Delsarte–Yudin and Cohn–Woo three-point bounds for 9 particles on the sphere S⁴ with the Riesz repulsion 1/r²

N = 9 classical particles lie on the unit sphere in ℝ⁵, and r is the chord between two. The energy E sums 1/r² over all 36 pairs, and E₀ is its minimum.

Bounds are rounded outwards (lower ones down, upper ones up) after allowing for numerical error, which can move even a round value. The percentages that pairs and triples leave or close come from the printed bounds.

With t = x·y = 1 − r²/2, a pair has f(t) = 1/(2 − 2t). The zonal polynomials of S⁴ are P₁ = t, P₂ = (5t² − 1)/4, P₃ = (7t³ − 3t)/4, P₄ = (21t⁴ − 14t² + 1)/8, … By the addition theorem, each structure factor S_k = 1 + (2/9) Σ_pairs P_k(t) is a sum of squares. For h = Σ c_k P_k,
E = 40.5 c₀ − 4.5 h(1) + Σ_pairs (f − h) + 4.5 Σ_(k≥1) c_k S_k,
so E₀ ≥ 40.5 c₀ − 4.5 h(1) if h ≤ f and c₁, c₂, … ≥ 0.

Where should h touch f? The uniform moments are ⟨t^j⟩ = 0, 1/5, 0, … If S₁ to S_m vanished, a particle's 8 partners would have Σ t^j = 9⟨t^j⟩ − 1 = −1, 4/5, −1, … up to j = m. Rule m, the Gauss or Radau quadrature for these sums, puts w partners at each root t of a polynomial. As f's derivatives are nonnegative, its Hermite interpolant there is an h ≤ f. Each has c_k ≥ 0, and proves E₀ ≥ 4.5 Σ w f. The last column is the rule's own 1 + Σ w P_(m+1)(t), which no real configuration can make negative. All entries are calculated from the unrounded t and w.
m | polynomial | t (w) | f(t) | lower bound | S_(m+1)
1 | 8t + 1 | −1/8 (8) | 0.4444 | 15.999 | −0.84
2 | (t + 1)(35t + 1) | −1 (0.79), −1/35 (7.21) | 0.2500, 0.4861 | 16.6562 | 0.36
At m = 3, 15t² + 20t + 1 has a root outside (−1, 1). Rule 2 has S₄ = 2.7, S₅ = 0.078, S₆ = 1.2, S₇ = 0.32, S₈ = 2.2, and nothing negative up to k = 14, so by duality those degrees add nothing.

For an explicit h of degree 2, round the nodes to −1, 0, 0 (doubled where h is tangent). Calculated unrounded and shown to 4 decimals, f's divided differences are
order 0: 0.25, 0.5, 0.5
order 1: 0.25, 0.5
order 2: 0.25
h = 0.25 + 0.25(t + 1) + 0.25(t + 1)t
= 0.5 + 0.5t + 0.25t²
= 0.55 + 0.5 P₁ + 0.2 P₂.
Here f − h = (t + 1)t² f⁽³⁾(ξ)/6 ≥ 0, h(1) = 1.25 and E₀ ≥ 16.64.

Could real particles follow rule 2? Call its shells A, B. The polynomials ℓ_a = Σ ℓ_ak P_k that are 1 on shell a and 0 on the others are −0.0294 − 1.0294 P₁, 1.0294 + 1.0294 P₁. Sums of their products would be uniform averages, so a pair in shell c, at t, would carry 9 Σ ℓ_ak ℓ_bk P_k(t)/n_k − ℓ_a(1)δ_bc − ℓ_b(1)δ_ac triangles with the other sides a and b, where n_k = 1, 5 counts harmonics. The table uses the unrounded t and ℓ.
ab on c | Gram determinant | count
AA on A | −4 | 0.218
AB on A | −1.058 | −0.424
BB on A | −0.003 | 7.63
AA on B | −1.058 | −0.047
AB on B | −0.003 | 0.841
BB on B | 0.998 | 5.365
The count is negative for AB on A and AA on B. The count is positive, although a negative determinant forbids the triangle, for AA on A, BB on A and AB on B.

For three distinct particles x, y, z let u = x·y, v = x·z, p = y·z − uv and q = (1 − u²)(1 − v²). The zonal polynomials of the azimuths about x become Q₀ = 1, Q₁ = p, Q₂ = (4p² − q)/3, Q₃ = 2p³ − pq, Q₄ = (16p⁴ − 12p²q + q²)/5, Q₅ = (16p⁵ − 16p³q + 3pq²)/3, … Averaged over triples, M_k[i, j] = 7⟨u^i v^j Q_k⟩ + ⟨u^(i+j) (1 − u²)^k⟩ is positive semidefinite, by the same addition theorem, and the Gram determinant requires q ≥ p². A semidefinite program adds this up to total degree D, and interval arithmetic verifies its bound.
D | moments | nearest shells t (w) with w > 0.06, uncertified | lower bound | seconds
4 | 10 | −1 (0.8), −0.26 (0.5), −0.01 (6.7) | 16.6922 | 0.1
6 | 22 | −0.95 (0.9), −0.12 (1.2), 0 (5.9) | 16.7156 | 0.5
8 | 40 | −1 (0.5), −0.96 (0.1), −0.5 (0.6), −0.004 (6.7) | 16.7360 | 0.4
10 | 66 | −1 (0.7), −0.46 (0.7), 0 (6.6) | 16.7364 | 3.2
12 | 101 | −1 (0.7), −0.46 (0.7), 0 (6.6) | no gain | 3.3
14 | 146 | −1 (0.7), −0.46 (0.7), 0 (6.6) | no gain | 4.8

The best of 1000 numerical descents has, numerically, 2 kinds of site (6 + 3). Its pairs lie at t = −1 (×3), −1/2 (×3), 0 (×30), where f = 0.2500, 0.3333, 0.5000. Its verified energy gives 16.7364 ≤ E₀ ≤ 16.7501. Random positions average 27.00, so the correlation energy (the amount that the upper bound saves) is 10.25. Pairs alone leave 0.92% of the correlation energy. Triples close 38.3% of that at D = 4, 63.3% at D = 6, 85.0% at D = 8, 85.4% at D = 10, 85.4% at D = 12 and 85.4% at D = 14, leaving 0.13%.

At D = 6 the gain over pairs (uncertified) falls to 22% without M₁ and 32% without M₂. It stays above 95% without any one of q ≥ p², M₀ and M₃. At D = 10, S₁ to S₄ are 0, 0.025, 0.46, 2.4 in the relaxed optimum (where 0 means under 10⁻⁴) and 0, 0.042, 0.44, 2.4 in the trial. On the trial, the certificate's slack comes from M₂ (99%) and smaller terms (1%). No pair's slack can exceed the gap, so interval bounds on it show that a ground state has every r in [0.73, 0.87] or [1.19, 2].